Bottom of the lowest band, from local energies, in a hexagonal lattice with space group P3c1

A particle in the infinite continuum has H = −∇² + V, where

V = −0.8 C₁ − 1.5 C₂
C₁ = sin(x + 2z) − sin(y − 2z) − sin(x − y − 2z)
C₂ = [sin(2x − y) − sin(x − 2y) − sin(x + y)] sin z

The coordinates are the phases bᵢ·r of the cell's reciprocal basis, so ∇² = ∂x² + ∂x∂y + ∂y² + 0.5∂z², with energies in units of ħ²b₁²/2m. Reciprocal vectors G = (h, j, l) have integer entries, and |G|² = h² + hj + j² + 0.5l². Bound the least energy E₀, which is measured from V's mean.

Bounds and percentage ranges are rounded outwards (lower limits down, upper ones up). Percentages come from the printed numbers.

Term by term V ≥ −(0.8×3 + 1.5×3) = −6.9, and subdividing the cell proves V ≥ v = −4.03. To improve on E₀ ≥ −4.03, write H = (∇ + ∇S)†·(∇ + ∇S) + ε, with S real and periodic. Here ε = V + ∇²S − |∇S|² is the local energy of exp(−S). The first term is nonnegative and annihilates exp(−S), so min ε ≤ E₀ ≤ max ε (Barta).

Build S from C₁ and C₂. Each symmetrized wave C below has −∇²C = tC, so its coefficient in ∇Cᵢ·∇Cⱼ is that in CᵢCⱼ times (tᵢ + tⱼ − t)/2.

wave | t | size at most
C₁ | 3 | 3
C₂ | 3.5 | 3
C₃ = cos 2z | 2 | 1
C₄ = cos(2x − y) + cos(x − 2y) + cos(x + y) | 3 | 3
C₅ = [cos(2x − y) + cos(x − 2y) + cos(x + y)] cos 2z | 5 | 3
C₆ = sin(3x − 2y − z) + sin(3x − y + z) − sin(2x − 3y − z) − sin(2x + y + z) − sin(x − 3y + z) − sin(x + 2y − z) | 7.5 | 6
C₇ = cos 3x + cos 3y + cos(3x − 3y) | 9 | 3
C₈ = cos(x − 4z) + cos(y + 4z) + cos(x − y + 4z) | 9 | 3
C₉ = cos(3x + 2z) + cos(3y − 2z) + cos(3x − 3y − 2z) | 11 | 3
C₁₀ = cos(3x − 2z) + cos(3y + 2z) + cos(3x − 3y + 2z) | 11 | 3
C₁₁ = sin(3x − 2y − 3z) + sin(3x − y + 3z) − sin(2x − 3y − 3z) − sin(2x + y + 3z) − sin(x − 3y + 3z) − sin(x + 2y − 3z) | 11.5 | 6
C₁₂ = cos(4x − 2y) + cos(2x − 4y) + cos(2x + 2y) | 12 | 3
C₁₃ = cos(2x + 4z) + cos(2y − 4z) + cos(2x − 2y − 4z) | 12 | 3
C₁₄ = [cos(4x − 2y) + cos(2x − 4y) + cos(2x + 2y)] cos 2z | 14 | 3

C₁² = 3/2 + C₄ − C₈ − (1/2) C₁₃, so |∇C₁|² = 9/2 + (3/2) C₄ + (3/2) C₈ + (3/2) C₁₃
C₁C₂ = (1/4) C₆ − (1/4) C₁₁, so ∇C₁·∇C₂ = −(1/8) C₆ + (5/8) C₁₁
C₂² = 3/4 − (3/4) C₃ − (1/2) C₄ + (1/2) C₅ + (1/2) C₇ − (1/4) C₉ − (1/4) C₁₀ − (1/4) C₁₂ + (1/4) C₁₄, so |∇C₂|² = 21/8 − (15/8) C₃ − C₄ + (1/2) C₅ − (1/2) C₇ + (1/2) C₉ + (1/2) C₁₀ + (5/8) C₁₂ − (7/8) C₁₄

For S = s₁C₁ + s₂C₂, ε has mean −4.5 s₁² − 2.625 s₂², and its terms include C₁ times −0.8 − 3 s₁ and C₂ times −1.5 − 3.5 s₂.

The coefficients −4/15 and −3/7 would make ∇²S cancel V. Tuned for a term-by-term estimate, S = −0.23 C₁ − 0.28 C₂ gives
ε = −0.44385 − 0.11 C₁ − 0.52 C₂ + 0.147 C₃ − 0.00095 C₄ − 0.0392 C₅ + 0.0161 C₆ + 0.0392 C₇ − 0.07935 C₈ − 0.0392 C₉ − 0.0392 C₁₀ − 0.0805 C₁₁ − 0.049 C₁₂ − 0.07935 C₁₃ + 0.0686 C₁₄.
The waves add up to at most 3.9188 in size, so E₀ ≥ −4.363, which is no better than v.

Tuned for the true minimum, S = −0.16 C₁ − 0.29 C₂ gives
ε = −0.3359625 − 0.32 C₁ − 0.485 C₂ + 0.1576875 C₃ + 0.0457 C₄ − 0.04205 C₅ + 0.0116 C₆ + 0.04205 C₇ − 0.0384 C₈ − 0.04205 C₉ − 0.04205 C₁₀ − 0.058 C₁₁ − 0.0525625 C₁₂ − 0.0384 C₁₃ + 0.0735875 C₁₄.
Subdivision proves −1.536 ≤ ε ≤ 1.33 everywhere.

Since min ε is concave in S, it can be maximized numerically, and then proved by subdivision. The listed waves join S in order of their terms' sizes in the last ε above. The shortfall is measured from the upper end of −0.760 ≤ E₀ ≤ −0.759, which Ritz's method and a Schur complement give in 473 fully symmetric functions (the ground state is positive, so it has that symmetry).

waves in S | rounded coefficients of C₁, C₂ | E₀ ≥ | relative shortfall | time
C₁ and C₂ | −0.16, −0.29 | −1.536 | 102% | 77 ms
+ C₁₁, C₁₄ | −0.19, −0.34 | −1.267 | 67% | 1.4 s
+ C₃, C₄, C₁₂ | −0.21, −0.36 | −1.110 | 46% | 3.5 s
+ C₅, C₆, C₇, C₈, C₉, C₁₀, C₁₃ | −0.20, −0.37 | −0.969 | 28% | 0.7 s
+ 14 more from the previous row's ε | −0.21, −0.39 | −0.895 | 18% | 1.1 s

The dual of the first row minimizes the energy over densities subject only to the uncertainty relation ⟨−∇²⟩ ≥ (9/4) ⟨C₁⟩²/⟨9/2 + (3/2) C₄ + (3/2) C₈ + (3/2) C₁₃⟩ and those for other mixtures of C₁ and C₂. These means are uncertified:

mean of | relaxed density | ground state
C₁ | 0.37 | 0.54
C₂ | 1.3 | 0.7
−∇² | 0.77 | 0.69

Second-order perturbation theory gives −0.8²×(3/2)/3 − 1.5²×(3/4)/3.5 ≈ −0.8021, which is provably too low, by 5.5% to 5.7% of |E₀|.